10 repelling beads joined by 11 springs into two beads bridged by strands of 1, 5 and 5 springs

Classical beads a to j move in three dimensions. Each of the springs ab, af, bc, cd, cj, de, dg, ef, gh, hi, ij has the energy r²/2, and each of the 45 pairs of beads adds 1/r³, r being their distance. Springs can cross. Enclose the lowest energy E₀.

Bounds are rounded outwards (lower ones down, upper ones up), the best c down, and energies in other dimensions up. Gaps come from the printed bounds.

For any w > 0, 1/r³ ≥ m(w) − wr²/2 with m = (5/2)(w/3)^(3/5), and equality at w = 3/r⁵. Giving each pair a weight w leaves Σ m(w) plus a quadratic form in the positions, with the matrix Ω = L − L(w), where L is the springs' graph Laplacian and L(w) that of the weights. So Ω ⪰ 0 proves E₀ ≥ Σ m(w).

Equal weights. The degrees are 2, 2, 3, 3, 2, 2, 2, 2, 2, 2, and det(λ − L) = λ(λ² − 3λ + 1)(λ² − 5λ + 5)²(λ³ − 9λ² + 23λ − 14). Its lowest nonzero root, 0.38197, must cover the eigenvalue 10w of L(w), so w = 0.03819 (rounded down) and E₀ ≥ 8.20.

Paths. There are 11, 14, 12, 6, 2 pairs at graph distances D = 1, 2, 3, 4, 5. Try w = c/D⁵. By Cauchy–Schwarz a pair's r² is at most D times the sum of r² along a shortest path, so it loads each spring there by c/D⁴, shared equally among such paths. The loads, divided by c, are
cd: 1 + 4/16 + 5/81 + 2/256 + (2/3)/625 = 1.3206
bc cj de dg: 1 + 3/16 + (9/2)/81 + 3/256 + 1/625 = 1.2564
ab ef gh ij: 1 + 2/16 + (5/2)/81 + 2/256 + 1/625 = 1.1653
af hi: 1 + 2/16 + (3/2)/81 + 1/256 + (2/3)/625 = 1.1485
Loads up to 1 keep Ω ⪰ 0, so c ≈ 0.7572. The unrounded c gives m ≈ 1.0945, 0.1368, 0.0405, 0.0171, 0.0088 and E₀ ≥ 14.56. Testing Ω directly allows c = 0.8461, for 15.56.

Free weights. E is convex in the Gram matrix of the beads, so its minimum in 9 dimensions is easy to find, and its unrounded distances give the best w, here rounded down.
pairs | D | r | w | m
ab ef gh ij | 1 | 1.306 | 0.79 | 1.1226
af hi | 1 | 1.302 | 0.801 | 1.1320
bc cj de dg | 1 | 1.338 | 0.7 | 1.0441
cd | 1 | 1.387 | 0.584 | 0.9365
ac ci df dh | 2 | 2.373 | 0.0398 | 0.1869
ae bf gi hj | 2 | 2.229 | 0.0544 | 0.2254
bd ce cg dj | 2 | 2.295 | 0.0471 | 0.2068
bj eg | 2 | 2.429 | 0.0354 | 0.1742
ad cf ch di | 3 | 2.727 | 0.0198 | 0.1229
aj bi eh fg | 3 | 3.637 | 0.00471 | 0.0519
be gj | 3 | 2.508 | 0.0302 | 0.1584
bg ej | 3 | 3.491 | 0.00578 | 0.0587
ag bh ei fj | 4 | 4.061 | 0.00271 | 0.0373
ai fh | 4 | 4.745 | 0.00124 | 0.0233
ah fi | 5 | 4.921 | 0.00104 | 0.0210
Ω has the diagonal 0.285, 0.33, 0.803, 0.803, 0.33, 0.285, 0.33, 0.285, 0.285, 0.33, and exact elimination finds only the positive pivots 0.285, 0.175, 0.379, 0.503, 0.152, 0.01, 0.07, 0.006, 0.007. So E₀ ≥ 16.063. Weights of 14 digits (<0.01 s) give 16.074422, and with the best of 150 descents in 3D,
16.074422 ≤ E₀ ≤ 16.074423.

Relative to the upper bound, the gap is 49% with equal weights, 9.4% with paths, 3.2% with the best c and under 0.0001% with free weights. The relaxed optimum spans 2 dimensions (numerically), with Σx² = 28.4, 8.95 along its principal axes. In a ground state the form ½ Σ Ω_ij x_i·x_j of the 14-digit weights can't exceed their gap, 1×10⁻⁶. Past its lowest 3, the eigenvalues of that Ω exceed 0.084, so the squared distances from a plane sum to at most 3×10⁻⁵. In 1D the best found is 33.401.